Anisotropic three-photon Rabi model with a Kerr term: which of two sectors lies lower

A doublet (σz = ±1, σ₊ = σ₋† = |↑⟩⟨↓|) couples to an untruncated oscillator a. In units of a's quantum,
H = a†a + 0.1σz + 0.5a†²a² + 0.05(a³σ₊ + a†³σ₋) + 0.2(a†³σ₊ + a³σ₋).
E₁ is the lowest energy among the states that H connects to |0,↓⟩ (no quanta), and E₂ the same for |0,↑⟩. Enclose E₂ − E₁.

Bounds are rounded outwards (lower ones down, upper ones up), and pivots are rounded down. Gaps come from the printed numbers.

First sector. a³σ₊ annihilates |0,↓⟩, and a†³σ₊ and a†³σ₋ alternately generate |0,↓⟩, |3,↑⟩, |6,↓⟩, |9,↑⟩, |12,↓⟩, …. In this chain d(n) = ⟨n|H|n⟩ and β(n) = ⟨n−1|H|n⟩², counting sites from 0.
|6j,↓⟩: d(2j) = 6j − 0.1 + 0.5(6j)(6j−1) = 18j² + 3j − 0.1, β(2j) = 0.0025(6j)(6j−1)(6j−2).
|6j+3,↑⟩: d(2j+1) = (6j+3) + 0.1 + 0.5(6j+3)(6j+2) = 18j² + 21j + 6.1, β(2j+1) = 0.04(6j+3)(6j+2)(6j+1).
Thus d = −0.1, 6.1, 20.9, 45.1, 77.9, 120.1, 170.9, 231.1, … and β = 0, 0.24, 0.3, 20.16, 3.3, 109.2, 12.24, 319.2, ….

Second sector. a³σ₋ annihilates |0,↑⟩, and a†³σ₋ and a†³σ₊ alternately generate |0,↑⟩, |3,↓⟩, |6,↑⟩, |9,↓⟩, |12,↑⟩, ….
|6j,↑⟩: d(2j) = 6j + 0.1 + 0.5(6j)(6j−1) = 18j² + 3j + 0.1, β(2j) = 0.04(6j)(6j−1)(6j−2).
|6j+3,↓⟩: d(2j+1) = (6j+3) − 0.1 + 0.5(6j+3)(6j+2) = 18j² + 21j + 5.9, β(2j+1) = 0.0025(6j+3)(6j+2)(6j+1).
Thus d = 0.1, 5.9, 21.1, 44.9, 78.1, 119.9, 171.1, 230.9, … and β = 0, 0.015, 4.8, 1.26, 52.8, 6.825, 195.84, 19.95, ….

In the first sector, ψ = (50, −4) has Σψ² = 2516 and Σdψ² = −250 + 97.6 = −152.4, and the links subtract 2(200√0.24) ≥ 195.9, so ⟨H⟩ ≤ (−152.4 − 195.9)/2516 ≤ −0.138. For any weight q > 0, a link can lower the energy by at most qψ(n)² + (β/q)ψ(n−1)², by a completed square. So H ≥ diag R, with R(n) = d(n) − q(n) − β(n+1)/q(n+1) and q(0) = 0. In the second sector, q(2j) = 0.5(6j)(6j−1) and q(2j+1) = 0.5(6j+3)(6j+2) give
R(2j) = 18j² + 3j + 0.1 − 0.5(6j)(6j−1) − 0.005(6j+1) = 5.97j + 0.095,
R(2j+1) = 18j² + 21j + 5.9 − 0.5(6j+3)(6j+2) − 0.08(6j+4) = 5.52j + 2.58.
Beyond site 3, R(n) ≥ R(4) = 12.035 ≥ x = 0.096, so there the pivots of H − x, eliminated inwards by p(n) = d(n) − x − β(n+1)/p(n+1), are at least q(n). From q(4) = 66, rounding down:
p(3): 44.804 − 52.8/66 → 44.004
p(2): 21.004 − 1.26/44.004 → 20.975
p(1): 5.804 − 4.8/20.975 → 5.575
p(0): 0.004 − 0.015/5.575 → 0.001
All are positive, so E₂ ≥ 0.096 > −0.138 ≥ E₁.

Conversely, for E₂, ψ = (50, −1) has Σψ² = 2501 and Σdψ² = 250 + 5.9 = 255.9, and the links subtract 2(50√0.015) ≥ 12.2, so ⟨H⟩ ≤ (255.9 − 12.2)/2501 ≤ 0.098. For E₁, q(2j) = 0.5(6j)(6j−1) and q(2j+1) = 0.5(6j+3)(6j+2) give
R(2j) = 18j² + 3j − 0.1 − 0.5(6j)(6j−1) − 0.08(6j+1) = 5.52j − 0.18,
R(2j+1) = 18j² + 21j + 6.1 − 0.5(6j+3)(6j+2) − 0.005(6j+4) = 5.97j + 3.08.
Beyond site 3, R(n) ≥ R(4) = 10.86 ≥ x = −0.14, and from q(4) = 66:
p(3): 45.24 − 3.3/66 → 45.19
p(2): 21.04 − 20.16/45.19 → 20.593
p(1): 6.24 − 0.3/20.593 → 6.225
p(0): 0.04 − 0.24/6.225 → 0.001
Hence 0.234 ≤ E₂ − E₁ ≤ 0.098 + 0.14 = 0.238.

With more digits, and the two gaps' sum relative to the splitting of about 0.236:
last site kept | E₁ | E₂ | both gaps/splitting | decided | time
1 | [−0.13860, −0.13847] | [0.09726, 0.09742] | 0.0012 | yes | 8 ms
2 | [−0.1385610, −0.1385585] | [0.09730882, 0.09730901] | 1.1e-5 | yes | 10 ms
3 | [−0.1385604609, −0.1385604587] | [0.0973088556, 0.0973088584] | 2.1e-8 | yes | 10 ms
So 0.2358693143 ≤ E₂ − E₁ ≤ 0.2358693193 from the last row, against 0.2 without the coupling. The last row's upper states have ⟨a†a⟩ ≈ 0.0185 and ⟨σz⟩ ≈ −0.988, against ⟨a†a⟩ ≈ 0.00148 and ⟨σz⟩ ≈ 0.999 (uncertified).

With the couplings scaled by λ:
λ | E₂ − E₁
0.25 | [0.202, 0.203]
0.5 | [0.209, 0.210]
0.75 | [0.220, 0.221]
1 | [0.235, 0.236]
1.25 | [0.255, 0.256]
1.5 | [0.279, 0.280]
2 | [0.340, 0.341]